Lowest level of a dodecomino with free and hard walls

A · · B C
D E F G H
I J K L ·

In the union of these 12 unit squares, a particle has the energy ∫|∇ψ|² + ∮αψ², so that ∂ψ/∂n + αψ = 0 on the boundary. Here α = ∞ (hard, ψ = 0) along the right of CH; and α = 0 (free, or Neumann) on every other wall. Bound the lowest eigenvalue λ, in the continuum. Which shared edges matter most to the lower bound?

Bounds are rounded outwards (lower ones down, upper ones up). Gaps and losses come from the printed bounds.

Along a straight run of squares, the energy per unit probability is at least the lowest level of an interval with the same length and end coefficients.

direction | runs | length | α at the ends | level ≥
along x | A | 1 | 0, 0 | 0
along x | BC | 2 | 0, ∞ | 0.6168
along x | DEFGH | 5 | 0, ∞ | 0.0986
along x | IJKL | 4 | 0, 0 | 0
along y | ADI, BGL | 3 | 0, 0 | 0
along y | CH, EJ, FK | 2 | 0, 0 | 0

No square's two runs are cheaper than A's, so slicing gives only λ ≥ 0.

From above, try a piecewise bilinear ψ with these corner values:

19 19  ·  6  4  0
19 18 14  9  5  0
18 17 15 11  7  0
18 17 15 12 11  ·

Summed over A to L, ∫|∇ψ|² = (4 + 82 + 124 + 12 + 58 + 136 + 120 + 226 + 6 + 24 + 76 + 84)/6 = 476/3 and ∫ψ² = (12658 + 1336 + 244 + 11670 + 9244 + 5470 + 2364 + 436 + 11028 + 9228 + 6358 + 3822)/36 = 36929/18. So λ ≤ 2856/36929 ≤ 0.07734.

Hersch's method gives each shared edge its own number p, and adds p∫ψ² over that edge to the energy on one side and −p∫ψ² on the other, which changes nothing in total. Each square then separates into intervals with these Robin coefficients at their ends (α at walls), and λ is at least the lowest square's level. The table gives each interval's two coefficients and its ground state, with rounded constants and coordinates measured within the square, and adds up the exact levels, each rounded down.

square | x ends: ground state | y ends: ground state | level ≥
A | (0, 0): 1 | (0.069, 0): cos(0.260(1−y)) | 0.0674
B | (0, 0.861): cos(0.814x) | (−0.499, 0): cosh(0.771(1−y)) | 0.6620 − 0.5942 = 0.0678
C | (−0.861, ∞): sin(0.637(1−x)) | (−0.304, 0): cosh(0.581(1−y)) | 0.4055 − 0.3375 = 0.0680
D | (0, 0.122): cos(0.342x) | (0.022, −0.069): cosh(0.222y + 0.099) | 0.1171 − 0.0493 = 0.0678
E | (−0.122, 0.211): cos(0.248x + 0.46) | (0.006, 0): cos(0.0774(1−y)) | 0.0614 + 0.0059 = 0.0673
F | (−0.211, 0.453): cos(0.368x + 0.52) | (−0.066, 0): cosh(0.260(1−y)) | 0.1353 − 0.0675 = 0.0678
G | (−0.453, 1.068): sin(0.330(1−x) + 0.30) | (−0.361, 0.499): sinh(0.201(1−y) + 0.43) | 0.1087 − 0.0403 = 0.0684
H | (−1.068, ∞): sinh(0.455(1−x)) | (0, 0.304): cos(0.525y) | −0.2068 + 0.2755 = 0.0687
I | (0, 0.093): cos(0.300x) | (0, −0.022): cosh(0.149y) | 0.0901 − 0.0222 = 0.0679
J | (−0.093, 0.187): cos(0.273x + 0.33) | (0, −0.006): cosh(0.0775y) | 0.0742 − 0.0061 = 0.0681
K | (−0.187, 0.234): sin(0.0565(1−x) + 0.24) | (0, 0.066): cos(0.254y) | 0.0031 + 0.0645 = 0.0676
L | (−0.234, 0): cosh(0.503(1−x)) | (0, 0.361): cos(0.567y) | −0.2535 + 0.3214 = 0.0679

Hence λ ≥ 0.0673, set by E. Subdividing tightens this. Each row below uses the optimal p on its grid for the lower bound, and Rayleigh–Ritz with piecewise biquadratic functions for the upper one. Graded parts grow as 1:3:5:… from both ends.

parts per side | numbers p | functions | lower | upper | gap/upper | time
1 | 15 | 62 | 0.0678 | 0.0725 | 6.5% | 8 ms
2 equal | 78 | 220 | 0.0702 | 0.0720 | 2.5% | 30 ms
4 graded | 348 | 824 | 0.07122 | 0.07173 | 0.71% | 50 ms
8 graded | 1464 | 3184 | 0.07155 | 0.07169 | 0.20% | 0.1 s
16 graded | 6000 | 12512 | 0.071643 | 0.071678 | 0.049% | 0.9 s

The undivided squares give 0.0678 with optimal p. Here one edge at a time is held at p = 0, a plain Neumann cut, and the others are re-optimized.

edge | size of its best p | λ ≥ | loss
A–D | 0.07 | 0 | 0.0678
G–H | 1.07 | 0.0429 | 0.0249
F–G | 0.45 | 0.0472 | 0.0206
G–L | 0.36 | 0.0547 | 0.0131
B–C | 0.86 | 0.0550 | 0.0128
B–G | 0.50 | 0.0570 | 0.0108
E–F | 0.21 | 0.0571 | 0.0107
J–K | 0.19 | 0.0590 | 0.0088
K–L | 0.23 | 0.0590 | 0.0088
D–E | 0.12 | 0.0621 | 0.0057
I–J | 0.09 | 0.0646 | 0.0032
F–K | 0.07 | 0.0673 | 0.0005
C–H | 0.30 | 0.0674 | 0.0004
D–I | 0.02 | 0.0676 | 0.0002

No other edge costs more than the last row. The largest p, 1.07 at G–H, isn't the most needed: its two squares hold 3.8% of the best trial state, and those of A–D hold 33%.